Two proposed lower bounds for masses 9, 1 and ∞ and charges −1, −1 and 8

In the 3D continuum (ħ = 1), three particles with masses 9, 1 and ∞ and charges −1, −1 and 8 have
H = p₁²/18 + p₂²/2 + 1/r₁₂ − 8/r₁₃ − 8/r₂₃.
E is the bottom of the spectrum, with particle 3 fixed.
Test these claims.
(a) The exact ground state has ⟨1/r₁₂⟩ ≥ 1/(⟨r₁₃⟩ + ⟨r₂₃⟩), and 1s orbitals have ⟨r⟩ = 1/48 and 3/16, so E ≥ −320 + 1/(1/48 + 3/16).
(b) The state exp(−72r₁₃ − 8r₂₃) minimizes the rest of H, and any change to it costs energy, so adding its repulsion gives E ≥ −320 + 7.848.

Final and intermediate bounds are rounded outwards (lower ones down, upper ones up) unless marked otherwise, with their coefficients rounded in the safe direction. The gap comes from the printed bounds.

1. A trial state. Any state's mean energy bounds E from above. Put r₁₂ = x + y, r₁₃ = x + z, r₂₃ = y + z, with volume r₁₂r₁₃r₂₃ dx dy dz. For the weight exp(−αx − βy − γz), let Π = αβγ. In units of 1/Π³, the overlap (the integral of 1) is 2(α + β + γ)(αβ + αγ + βγ) − 4Π, and the integral of 1/r₁₂ is 2α²β² + (α + β + γ)Π. By parts, ψ = e^(−F) has ⟨p²⟩ = ⟨∇²F⟩/2. Take ψ = exp(−5r₁₃ − r₂₃/2).
ψ² has (α, β, γ) = (10, 1, 11), Π = 110 and overlap 2·22·131 − 4·110 = 5324. 1/r₁₂ gives 2·10² + 2420 = 2620, 1/r₁₃ gives 2·110² + 2420 = 26620 and 1/r₂₃ gives 2·11² + 2420 = 2662.
Then p₁² gives 5·26620 = 133100 and p₂² gives (1/2)·2662 = 1331. The kinetic energy is (1/18)·133100 + (1/2)·1331 = 145079/18 and the net attraction is −2620 + 8·26620 + 8·2662 = 231636.
Multiplying the exponents by λ gives ⟨H⟩ ≤ 1.51389λ² − 43.5078λ. At λ ≈ 14.37, E ≤ −43.5078²/(4·1.51389) ≤ −312.59.

2. A bound that holds. Without 1/r₁₂ the ground state is exp(−72r₁₃ − 8r₂₃), at −288 − 32 = −320, and the next level is 24 higher. The bare ground state has ⟨r₁₂⟩ = 3/144 + 3/16 − (3·72² + 7·72·8 + 3·8²)/(2·80³) ≤ 0.1891, so by Cauchy–Schwarz 1/r₁₂ is at least 1/0.1891 times its projector. That lifts this one state and leaves the next level where it is.
E ≥ −320 + min(1/0.1891, 24) ≥ −314.72.

3. The claims.
(a) comes to −315.2. That's true, as E ≥ −314.72, but the argument fails. Those radii belong to the bare orbitals, and nothing here bounds the exact state's.
(b) comes to −312.16 (rounded down), and is false: the trial state lies at least 0.43 below it. A small change costs only at second order, and lowers the repulsion at first order. First-order perturbation theory is an upper bound.

Result: −314.72 ≤ E ≤ −312.59. The gap is 0.68% of the trial state's total binding, 312.59.